17 free fermions in a floor plan of twelve rectangles

· · · · A ·
· B · C D ·
E F G H I J
· K L · · ·

The lettered columns are 1, 1, 3, 2, 3 and 2 wide, and the rows, from the top, 1, 2, 2 and 1 high. Spinless fermions fill the lowest 17 levels λₙ of the continuum −∇² in their union, which has hard walls. Bound each level and the total energy. Is Weyl's two-term formula a bound?

Bounds are rounded outwards (lower ones down, upper ones up). Gaps and percentages come from the printed numbers.

With area 43, the Li–Yau bound on the sum is 2π×17²/43 ≥ 42.22. Cutting the region into rectangles, and freeing each side that isn't entirely wall, lowers every level. A rectangle's levels are π² times the sum of (half-waves/length)² along x and y:

piece | size | hard on | levels/π²
AD | 3×3 | right, top | (1/6)² + (1/6)² = 1/18; (1/6)² + (1/2)² = 5/18; (1/2)² + (1/6)² = 5/18; (1/2)² + (1/2)² = 1/2; too high: (1/6)² + (5/6)² = 13/18
B | 1×2 | left, right, top | too high: 1 + (1/4)² = 17/16
C | 2×2 | left, top | (1/4)² + (1/4)² = 1/8; too high: (1/4)² + (3/4)² = 5/8
EF | 2×2 | left | (1/4)² + 0 = 1/16; (1/4)² + (1/2)² = 5/16; too high: (3/4)² + 0 = 9/16
GL | 3×3 | bottom, top | 0 + (1/3)² = 1/9; (1/3)² + (1/3)² = 2/9; 0 + (2/3)² = 4/9; (1/3)² + (2/3)² = 5/9; (2/3)² + (1/3)² = 5/9; too high: (2/3)² + (2/3)² = 8/9
HIJ | 7×2 | right, bottom | (1/14)² + (1/4)² = 53/784; (3/14)² + (1/4)² = 85/784; (5/14)² + (1/4)² = 149/784; (1/2)² + (1/4)² = 5/16; (9/14)² + (1/4)² = 373/784; too high: (1/14)² + (3/4)² = 445/784
K | 1×1 | left, bottom | (1/2)² + (1/2)² = 1/2; too high: (1/2)² + (3/2)² = 5/2

Hard partitions raise every level:

piece | size | levels/π²
A | 3×1 | too high: (1/3)² + 1 = 10/9
B, E | 1×2 | too high: 1 + (1/2)² = 5/4
CDHI | 5×4 | (1/5)² + (1/4)² = 41/400; (2/5)² + (1/4)² = 89/400; (1/5)² + (1/2)² = 29/100; (2/5)² + (1/2)² = 41/100; (3/5)² + (1/4)² = 169/400; (1/5)² + (3/4)² = 241/400; (3/5)² + (1/2)² = 61/100; (4/5)² + (1/4)² = 281/400; (2/5)² + (3/4)² = 289/400; (4/5)² + (1/2)² = 89/100; (3/5)² + (3/4)² = 369/400; too high: (1/5)² + 1 = 26/25
FGKL | 4×3 | (1/4)² + (1/3)² = 25/144; (1/2)² + (1/3)² = 13/36; (1/4)² + (2/3)² = 73/144; (3/4)² + (1/3)² = 97/144; (1/2)² + (2/3)² = 25/36; too high: (3/4)² + (2/3)² = 145/144
J | 2×2 | (1/2)² + (1/2)² = 1/2; too high: (1/2)² + 1 = 5/4

Crouzeix–Raviart levels μₙ on triangles of diameter at most h give 1/λₙ ≤ 1/μₙ + (0.1893h)² (Liu). This proves λ₂₁ ≥ 8.72, which lets the Lehmann–Goerisch method turn 20 piecewise polynomial Ritz functions into lower bounds. Level by level, there are four lower bounds and two upper ones:

n | ≥ cut | ≥ enclosing 12×6 box | ≥ Liu | ≥ Lehmann | ≤ Ritz | ≤ partitioned
1 | 0.548 | 0.342 | 0.854 | 0.86001 | 0.86003 | 1.012
2 | 0.616 | 0.548 | 1.467 | 1.48069 | 1.48071 | 1.714
3 | 0.667 | 0.891 | 1.826 | 1.84240 | 1.84241 | 2.196
4 | 1.070 | 1.165 | 2.186 | 2.20750 | 2.20751 | 2.863
5 | 1.096 | 1.370 | 2.565 | 2.59829 | 2.59831 | 3.565
6 | 1.233 | 1.370 | 3.198 | 3.23248 | 3.23250 | 4.047
7 | 1.875 | 1.713 | 3.279 | 3.31527 | 3.31529 | 4.170
8 | 2.193 | 1.987 | 3.987 | 4.03538 | 4.03540 | 4.935
9 | 2.741 | 2.193 | 4.267 | 4.32705 | 4.32709 | 5.004
10 | 2.741 | 2.535 | 4.557 | 4.61257 | 4.61259 | 5.947
11 | 3.084 | 2.741 | 4.914 | 4.98737 | 4.98743 | 6.021
12 | 3.084 | 2.741 | 5.111 | 5.18703 | 5.18710 | 6.649
13 | 4.386 | 2.810 | 5.687 | 5.77921 | 5.77935 | 6.854
14 | 4.695 | 3.084 | 6.112 | 6.21154 | 6.21169 | 6.934
15 | 4.934 | 3.564 | 6.334 | 6.45806 | 6.45840 | 7.131
16 | 4.934 | 3.564 | 6.843 | 6.97662 | 6.97718 | 8.784
17 | 5.483 | 3.632 | 7.093 | 7.24730 | 7.24758 | 9.105

Below, bracketing sums the cut and partitioned columns, and the finer Liu row and the last row sum theirs. The other rows are separate runs. Rows with a polynomial degree use Lehmann–Goerisch and Ritz, on meshes that are plain or graded towards the re-entrant corners. Liu's totals are compared with the last upper bound.

method | size | total ≥ | total ≤ | gap/upper | time
bracketing | 7 and 6 pieces | 45.3 | 87.0 | 48% | –
Liu, h = 0.90 | 456 edges | 58.49 | – | 18% | 40 ms
Liu, h = 0.23 | 7728 edges | 70.28 | – | 1.5% | 1.1 s
degree 2 | 129 functions | no bound, as Ritz value 20 is 9.355 | 76.28 | – | 9 ms
degree 3 | 316 functions | 69.1 | 71.9 | 3.9% | 30 ms
degree 3, graded | 1066 functions | 70.85 | 71.55 | 0.98% | 0.1 s
degree 5, graded | 5196 functions | 71.3587 | 71.3606 | 0.0027% | 0.6 s

With perimeter 40, Weyl's (43λ − 40√λ)/(4π) = n − 1/2 gives 1.14, 1.62, 2.07, 2.49, 2.90, 3.30, 3.69, 4.07, 4.45, 4.82, 5.19, 5.55, 5.92, 6.28, 6.63, 6.99, 7.34. It is over 0.6% too high for n = 1, 2, 3, 4, 5, 6, 7, 8, 9, 10, 11, 12, 13, 14, 15 and 17, so it is no lower bound. Its total is 74.5.